Weighted clusters for the spin-1/2 Heisenberg model in a field on a bond-depleted body-centred cubic lattice, J = (0.8, 0.2, 1), h = 2

Spins 1/2 sit on an infinite body-centred cubic lattice with 1/2 of its bonds removed. Its 3D cell has four sites (A1, A2, B1, B2), and A2(1,0,0) is A2 shifted by (1,0,0) cells. Each cell's eight bonds form three symmetry classes:
class 1, J₁ = 0.8: A1–A2(1,0,0), A1–A2(1,−1,0) (making chains)
class 2, J₂ = 0.2: A1–A2, A1–A2(0,−1,0) (making chains)
class 3, J₃ = 1: A1–B1(0,−1,−1), A1–B2, A2–B1, A2–B2(1,0,−1) (making chains)
H = Σ J Sᵢ·Sⱼ − h Σ Sᶻᵢ counts each bond once, with h = 2 and ħ = 1. Bound the ground-state energy per site, e.

Bounds are rounded outwards (lower ones down, upper ones up), and the levels in the term-by-term sum down; a tiny safety margin can shift even round values. Unless stated otherwise, gaps and percentages come from the printed numbers.

Let c₁, c₂, c₃ be the means of ⟨S·S⟩ over each class and m(A), m(B) those of ⟨Sᶻ⟩ over each letter's sites. Then e = 0.4 c₁ + 0.1 c₂ + c₃ − m(A) − m(B). Let each bond take the field 0.5 |J| from an A site and |J| from a B site. One bond splits by its total Sᶻ, with levels −0.6, 0.2, −0.2, 0.6 in class 1; −0.15, 0.05, −0.05, 0.15 in class 2; −0.25 ± √0.3125, −0.5, 1 in class 3. Term by term, e ≥ −(1/2) × 0.6 − (1/2) × 0.15 − 0.8091 = −1.1841.

Any state bounds e from above. These repeat a unit along the given cell vectors, perhaps with commuting or disjoint gates on top, so that interval arithmetic can evaluate them on the infinite lattice.
optimized unit | repeated by | e ≤
eight unentangled spins | (1,0,0) (1,−1,−2) (0,1,0) | −0.7466
eight spins with 16 commuting gates exp(−iθSᶻSᶻ), one a bond, in local axes | (1,0,0) (1,−1,−2) (0,1,0) | −0.7901
one 16-site cluster | (1,1,0) (1,−1,0) (1,−1,−2) | −0.7793
one 16-site cluster joined by two 4-site and one 3-site gate | (1,1,0) (1,−1,0) (1,−1,−2) | −0.7950

For Anderson's cluster bound, spread one cell's total couplings, 1.6 for c₁, 0.4 for c₂, 4 for c₃, −4 for m(A) and −4 for m(B), over the matching terms in a cluster, to make an operator W. Averaged over its symmetry copies, ⟨W⟩ = 4e in the ground state, so e ≥ λ/4 for its lowest eigenvalue λ. The weights can be tuned, and other terms added with weights that cancel over equivalent places, since neither changes that average. These are five of 38 clusters tried with tuned weights, each the best trade-off of bound and simplicity in its size range, except IV, picked as a weaker contrast:
I, B1 with its two neighbours and four further sites: B1, A1(0,1,1), A2, A1, A1(0,1,0), A1(−1,0,0), A1(−1,1,0)
II, A1 with its six neighbours and two further sites: A1, A2, A2(0,−1,0), A2(1,0,0), A2(1,−1,0), B2, B1(0,−1,−1), A2(−1,0,1), A2(0,−1,−1)
III, A1 with its six neighbours and four further sites: A1, A2, A2(0,−1,0), A2(1,0,0), A2(1,−1,0), B2, B1(0,−1,−1), A1(0,1,0), A1(0,−1,0), A2(−1,0,1), A2(0,−1,−1)
IV, a class-2 bond with its ten neighbours: A1, A2, A1(−1,0,0), A2(1,0,0), A1(0,1,0), A2(0,−1,0), A1(−1,1,0), A2(1,−1,0), B1, B2, B1(0,−1,−1), B2(1,0,−1)
V, A1 with its six neighbours and seven further sites: A1, A2, A2(0,−1,0), A1(−1,0,0), A2(1,0,0), A2(1,−1,0), B2, B1(0,−1,−1), A1(0,1,0), A1(0,−1,0), A1(−1,1,0), A1(−1,−1,0), A2(−1,0,1), A2(0,−1,−1)

The table has certified lower bounds on e, with the number of free weights in brackets. The gap is from a row's best bound to the best trial state's energy, relative to that energy's magnitude, 0.7950.
cluster | sites | bonds by class | equal weights | tuned weights | added pair terms | added three-site terms | gap | seconds
I | 7 | 2+2+2 | −1.1847 | −0.8521 (4) | −0.8521 (8) | −0.8521 (9) | 7.2% | 0.5
II | 9 | 2+2+4 | −1.0874 | −0.8363 (4) | −0.8362 (8) | −0.8362 (9) | 5.2% | 1
III | 11 | 4+4+4 | −1.0304 | −0.8302 (7) | −0.8260 (17) | −0.8254 (38) | 3.8% | 4
IV | 12 | 6+3+4 | −1.2108 | −0.8560 (6) | −0.8470 (24) | −0.8441 (99) | 6.2% | 13
V | 14 | 8+4+4 | −1.0585 | −0.8288 (11) | −0.8225 (41) | not run | 3.5% | 28
On V, tuned weights close 87% of the gap from −1.0585 and added pair terms 2.4%. The 11 sites of III beat the 12 of IV by 0.0187.

Number the sites of III from 1 to 11. Each row's terms share its weight evenly.
for | terms | equal weight | mean in a ground state of that W | tuned weight
c₁ | 1–4, 1–5 | 0.8 | −0.378 | 1.37
c₁ | 4–8, 5–9 | 0.8 | 0.206 | 0.23
c₂ | 1–2, 1–3 | 0.2 | −0.228 | 0.44
c₂ | 2–8, 3–9 | 0.2 | 0.241 | −0.04
c₃ | 1–6, 1–7 | 2 | −0.323 | 2.58
c₃ | 6–10, 7–11 | 2 | −0.455 | 1.42
m(A) | 1 | −4/9 | −0.385 | −2.38
m(A) | 2, 3 | −8/9 | 0.498 | −0.09
m(A) | 4, 5 | −8/9 | 0.456 | −0.58
m(A) | 8, 9 | −8/9 | 0.491 | −0.08
m(A) | 10, 11 | −8/9 | −0.426 | −0.87
m(B) | 6, 7 | −4 | 0.424 | −4
Equal weights let m(A) be −0.426 on site 10 but 0.498 on the equivalent site 2. Tuning gives these two terms the weights −0.44 and −0.045, and both means become 0.139 in a mixture of the tuned W's lowest states. For total Sᶻ = −1/2, 1/2, 3/2, 5/2, 7/2, W's lowest levels are −3.2629, −3.3039, −3.3209, −3.3203, −3.2998, and no other sector goes below the least of them. With these rounded weights, interval Cholesky factorization proves W ≥ −3.3210, so e ≥ −0.8303. The table's −0.8302 comes from a separate certificate, with the weights tuned to seven decimals.

That optimum still tells apart operators that the lattice makes equivalent. Added terms equalize the sets (a), (b) and (c) in turn, each the best of up to four tried, using five of the ten further free weights.
set | added terms | mean just before its turn | weight
(a) | SˣSˣ + SʸSʸ on 1–8, 1–9 | 0.173 | −0.496
(a) | SˣSˣ + SʸSʸ on 2–3 | 0.258 | 0.045
(a) | SˣSˣ + SʸSʸ on 4–5 | 0.215 | 0.451
(b) | Sᶻ₁Sᶻ₈, Sᶻ₁Sᶻ₉ | 0.029 | −0.286
(b) | Sᶻ₂Sᶻ₃ | 0.051 | 0.029
(b) | Sᶻ₄Sᶻ₅ | 0.049 | 0.257
(c) | Sᶻ₁Sᶻ₂, Sᶻ₁Sᶻ₃ | −0.001 | −0.265
(c) | Sᶻ₂Sᶻ₈, Sᶻ₃Sᶻ₉ | 0.013 | 0.265
The twelve earlier weights are now 1.541, 0.059, 0.568, −0.168, 2.671, 1.329, −2.543, −0.083, −0.546, −0.026, −0.802, −4. With this rounding, W ≥ −3.3053, so e ≥ −0.8264, a gain of 0.0039. With unrounded weights, the three steps bring 54%, 33% and 13% of the gain. The table's −0.8260 comes from a separate certificate, with all 17 free weights tuned to seven decimals.

The best lower bound is the table's entry for V with added pair terms, whose certificate isn't printed. So −0.8225 ≤ e ≤ −0.7950, which is 0.0484 to 0.0759 below the unentangled state's −0.7466. Diagonalizing 16 sites with periods (2,1,0) (1,0,1) (1,−1,−1) gives an uncertified −0.7556, which the upper bound rules out for the infinite lattice.
uncertified mean | optimum of cluster V | best trial state | difference × coefficient in e
c₁ | −0.3241 | −0.2695 | 0.0218
c₂ | −0.1569 | −0.1439 | 0.0013
c₃ | −0.1449 | −0.1147 | 0.0302
m(A) | 0.1412 | 0.1558 | −0.0146
m(B) | 0.3911 | 0.4023 | −0.0112
The last column adds up to 0.0275, which is cluster V's gap.

Retuning cluster III, without added terms, at other values of h gives these bounds, beside some of its uncertified means:
h | e ≥ | m(A) | m(B)
0.5 | −0.5808 | 0.004 | 0.13
1 | −0.6313 | 0.03 | 0.24
1.5 | −0.7148 | 0.08 | 0.32
2.5 | −0.9764 | 0.21 | 0.43
3 | −1.1552 | 0.32 | 0.46
4 | −1.6251 | 0.50 | 0.50
Used as a trial state at another h, the original ground state has energy e + (−0.5 m(A) − 0.5 m(B))(h − 2), which can't be below that row's bound. Since e ≤ −0.7950, h = 3 gives 0.5 m(A) + 0.5 m(B) ≤ (−1.1552 + 0.7950)/(−1) ≤ 0.361 and h = 1 gives 0.5 m(A) + 0.5 m(B) ≥ (−0.6313 + 0.7950)/1 ≥ 0.163.